Ground-state bootstrap of coupled anharmonic modes

On the whole of ℝ², with ħ = 1, H = ½(p_x² + p_y²) + V and
  V = −0.5x² + 0.5x⁴ + 0.5y² + 0.5y⁴ + 2x²y² + 0.1xy³.
Bound the ground energy E₀ on both sides.

Bounds, including derived ones, are rounded outwards (lower ones down, upper ones up). Widths, growth factors and percentages come from the printed numbers, and keep two significant digits.

The ground state is invariant under (x, y) → (−x, −y). The partial derivatives of V are
  V_x = 2x³ + 4xy² + 0.1y³ − x
  V_y = 4x²y + 0.3xy² + 2y³ + y
Stationarity, ⟨[H, O]⟩ = 0, gives
  O = xp_x: ⟨p_x²⟩ = 2⟨x⁴⟩ + 4⟨x²y²⟩ + 0.1⟨xy³⟩ − ⟨x²⟩
  O = yp_y: ⟨p_y²⟩ = 4⟨x²y²⟩ + 0.3⟨xy³⟩ + 2⟨y⁴⟩ + ⟨y²⟩
  O = xp_y − yp_x: 2⟨x³y⟩ + 0.3⟨x²y²⟩ − 2⟨xy³⟩ − 0.1⟨y⁴⟩ + 2⟨xy⟩ = 0
So E₀ = ⟨ε⟩, with ε = 1.5x⁴ + 6x²y² + 0.3xy³ + 1.5y⁴ − x² + y².

Every state has ⟨O†O⟩ ≥ 0, and the ground state also has ⟨O†[H, O]⟩ ≥ 0, as O cannot lower its energy. For O = ∂_x + W, with a polynomial W, these are ⟨P⟩ ≥ 0 and ⟨N⟩ ≥ 0, where
  P = xV_x + W² − W_x, N = ½V_xx − 2WV_x + 0.5|∇W|², and likewise in the other variables.

From below:
  O = ∂_x + 0.9x: P₁ = 2x⁴ + 4x²y² + 0.1xy³ − 0.19x² − 0.9
  O = ∂_y + 1.7y: P₂ = 4x²y² + 0.3xy³ + 2y⁴ + 3.89y² − 1.7
  ε − 0.5P₁ − 0.5P₂ = 0.5x⁴ + 2x²y² + 0.1xy³ + 0.5y⁴ − 0.905x² − 0.945y² + 1.3
This equals 0.84 + vᵀGv, where the positive pivots of G's Gaussian elimination show that it is a sum of squares:
  v = (y², xy, x², 1), G = [0.5, 0.05, 0.47, −0.4725; 0.05, 1.06, 0, 0; 0.47, 0, 0.5, −0.4525; −0.4725, 0, −0.4525, 0.46], pivots ≈ 0.50, 1.1, 0.056, 0.011
Hence E₀ ≥ 0.84.

From above:
  O = ∂_x + 2.3x: N₃ = −9.2x⁴ − 18.4x²y² − 0.46xy³ + 7.6x² + 2y² + 2.145
  O = ∂_y + 2.6y: N₄ = −20.8x²y² − 1.56xy³ − 10.4y⁴ + 2x² + 0.3xy − 2.2y² + 3.88
  −ε − 0.21N₃ − 0.19N₄ = 0.432x⁴ + 1.816x²y² + 0.093xy³ + 0.476y⁴ − 0.976x² − 0.057xy − 1.002y² − 1.18765
This equals −1.76 + vᵀGv:
  v = (y², xy, x², 1), G = [0.476, 0.0465, 0.44, −0.501; 0.0465, 0.936, 0, −0.0285; 0.44, 0, 0.432, −0.488; −0.501, −0.0285, −0.488, 0.57235], pivots ≈ 0.48, 0.93, 0.023, 0.020
Hence E₀ ≤ 1.76.

Give weight 1 to x and y and weight 2 to each momentum. Both conditions, for all O up to a total weight, and stationarity, for products of two such O, form a semidefinite program in the moments. Its least and greatest ⟨H⟩ bound E₀, and its duals are checked exactly. The width between the bounds is relative to the zero-point energy, E₀ − min V ≈ 1.36.

constraints | free moments | lower | upper | width | seconds
⟨V⟩ with position moments only | 8 | −0.1251 | none | — | 0.01
weight 2, without ⟨O†[H, O]⟩ ≥ 0 | 7 | 0.87 | none | — | 0.01
weight 2 (8 operators) | 7 | 0.87 | 1.73 | 0.63 | 0.04
weight 3 (16 operators) | 15 | 1.2301 | 1.280 | 0.037 | 0.07
weight 4 (30 operators) | 24 | 1.233962 | 1.23472 | 5.6×10⁻⁴ | 0.2
weight 5 (50 operators) | 39 | 1.23398483 | 1.2339863 | 1.1×10⁻⁶ | 0.5
weight 6 (80 operators) | 55 | 1.23398487 | 1.23398489 | 1.5×10⁻⁸ | 2

Trial states give E₀ ≤ 1.247 (Hartree product) and E₀ ≤ 1.23398488 (44 oscillator states a variable). The bootstrap's upper bound passes the first at weight 4.

With constraints left out at weight 4, each bound's distance from the opposite end of the best interval, [1.23398487, 1.23398488], grows by the factor in brackets:

restriction | lower | upper
momenta appear in no product | 1.2249 (×400) | 1.67 (×590)
⟨O†[H, O]⟩ ≥ 0 only to weight 3, stationarity kept | 1.2301 (×170) | 1.280 (×63)
⟨O†O⟩ only to weight 3 | 1.2309 (×130) | 1.250 (×22)
no O of weight 4 acts on x | 1.2315 (×110) | 1.278 (×60)
no O of weight 4 acts on y | 1.2325 (×65) | 1.266 (×44)

The same constraints bound other means. The further columns are uncertified.

mean of | certified at weight 4 | a loose optimum at weight 2, without ⟨O†[H, O]⟩ ≥ 0 | Hartree product state
x² | [0.3674, 0.3689] | 0.5761 | 0.36
y² | [0.25887, 0.25935] | 0.30 | 0.25
xy | [−0.00323, −0.00262] | −0.0032 | 0 within 10⁻⁴
x⁴ | [0.3673, 0.3685] | 0.5046 | 0.35
p_x² | [0.70198, 0.70287] | 0.43 | 0.71

The loose optimum has ⟨x⁴⟩/⟨x²⟩² = 1.52, while the true ratio is in [2.699, 2.730]. A Gaussian with variances 0.35 and 0.25 gives E₀ ≤ 1.2597, above the best upper bound by 1.9% of the zero-point energy. The harmonic approximation min V + ½Σω, with min V ≈ −0.125 and ω ≈ 1.41, 1.73, gives 1.445, which is provably too high.